Ranking five arrangements of two electrons on charges 1/2, 3/2 and 1/2 at R = 1.5 bohr

Two electrons move in the continuum around fixed charges Z = 3/2, 1/2 and 1/2. In atomic units Ĥ is the sum of h = −∇²/2 − ΣZ/r for each electron and the Coulomb energies among the electrons and among the centres. With R = 1.5, the shapes are:
(a) X(1), X(2) and X(3) lie on a line in that order, with spacing R, with charges (1/2, 3/2, 1/2) (D∞h)
(b) X(1), X(2) and X(3) lie on a line in that order, with spacing R, with charges (3/2, 1/2, 1/2) (C∞v)
(c) X(1) and X(3) are each a distance R from X(2), at an angle of 90°, with charges (1/2, 3/2, 1/2) (C2v, in the yz plane)
(d) X(1) and X(3) are each a distance R from X(2), at an angle of 120°, with charges (1/2, 3/2, 1/2) (C2v, in the yz plane)
(e) X(1), X(2) and X(3) form an equilateral triangle of side R, with charges (3/2, 1/2, 1/2) (C2v, in the yz plane)
How are their lowest singlets and triplets ordered?

Bounds are rounded outwards (lower ones down, upper ones up). Widths come from the printed bounds.

Each shape's own Coulomb energy, and certified bounds on its lowest one-electron levels, are:

shape | centres' energy | lower bounds on the levels of h
(a) | 2·(3/4)/1.5 + (1/4)/3 ≈ 1.083 | 1σg −1.7801, 1σu −0.8330, 1πu −0.6563
(b) | (1/4)/1.5 + (3/4)/1.5 + (3/4)/3 ≈ 0.917 | 1σ −1.6424, 2σ −0.8806, 1π −0.6195
(c) | 2·(3/4)/1.5 + (1/4)/2.121 ≈ 1.118 | 1a₁ −1.7962, 2a₁ −0.7856, 1b₂ −0.7786
(d) | 2·(3/4)/1.5 + (1/4)/2.598 ≈ 1.096 | 1a₁ −1.7873, 1b₂ −0.8096, 2a₁ −0.7282
(e) | (1/4)/1.5 + 2·(3/4)/1.5 ≈ 1.167 | 1a₁ −1.8105, 2a₁ −0.8560, 1b₂ −0.7373

The electrons' repulsion is positive, so filling those levels gives a lower bound, called bare. Bazley's bound restores part of the repulsion, by the Cauchy–Schwarz inequality 1/r₁₂ ≥ (Q r₁₂ Q)⁻¹ on a set Q of orbital pairs. Correlated Gaussians give the upper bound. If that lies below Bazley's bound ρ on the next level of the same symmetry (or a later one, if several are treated together), their residual, weighted by the inverse kinetic energy, gives a third lower bound (Temple and Lehmann). The lowest singlet has no node and so is totally symmetric, while for other spins the lower bounds are taken over every symmetry and Gaussians are tried in the likeliest. The leading configurations' weights are uncertified. Energies below include the centres' own, unrounded. Each enclosure's width is divided by the difference between the table's highest and lowest upper bounds, and braces group overlapping enclosures.

singlet | lowest found | bare | Bazley | best enclosure | width
(a) | ¹Σg⁺ (1σg)² 91% | −2.477 | −1.666 | [−1.635741812, −1.635740874] | 0.0015%
(b) | ¹Σ⁺ (1σ)² 87% | −2.369 | −1.606 | [−1.57370556, −1.57369824] | 0.011%
(c) | ¹A₁ (1a₁)² 91% | −2.475 | −1.667 | [−1.63675134, −1.63674905] | 0.0036%
(d) | ¹A₁ (1a₁)² 91% | −2.479 | −1.669 | [−1.63768713, −1.63768447] | 0.0042%
(e) | ¹A₁ (1a₁)² 92% | −2.455 | −1.654 | [−1.62125611, −1.62125281] | 0.0052%

So (d) < (c) < (a) < (e) < (b), with (d) the lowest of these by at least 0.00093313. Of 10 comparisons with the upper bounds, the bare bounds settle 0, Bazley's 4 and the best 10. Without the centres' energy the order is (e) < (c) < (d) < (a) < (b).

triplet | lowest found | bare | Bazley | best enclosure | width
(a) | ³Σu⁺ 1σg 1σu 93% | −1.530 | −1.097 | [−1.09399835, −1.09399081] | 0.0044%
(b) | ³Σ⁺ 1σ 2σ 94% | −1.607 | −1.219 | [−1.2154497, −1.2154115] | 0.022%
(c) | ³A₁ 1a₁ 2a₁ 88% | −1.464 | −1.048 | [−1.044830, −1.044705] | 0.073%
(d) | ³B₂ 1a₁ 1b₂ 92% | −1.501 | −1.072 | [−1.0679406, −1.0679166] | 0.014%
(e) | ³A₁ 1a₁ 2a₁ 92% | −1.500 | −1.062 | [−1.0576449, −1.0575889] | 0.033%

So (b) < (a) < (d) < (e) < (c), with (b) the lowest of these by at least 0.12141315. Of 10 comparisons with the upper bounds, the bare bounds settle 0, Bazley's 10 and the best 10. Without the centres' energy the order is (e) < (a) < (d) < (c) < (b).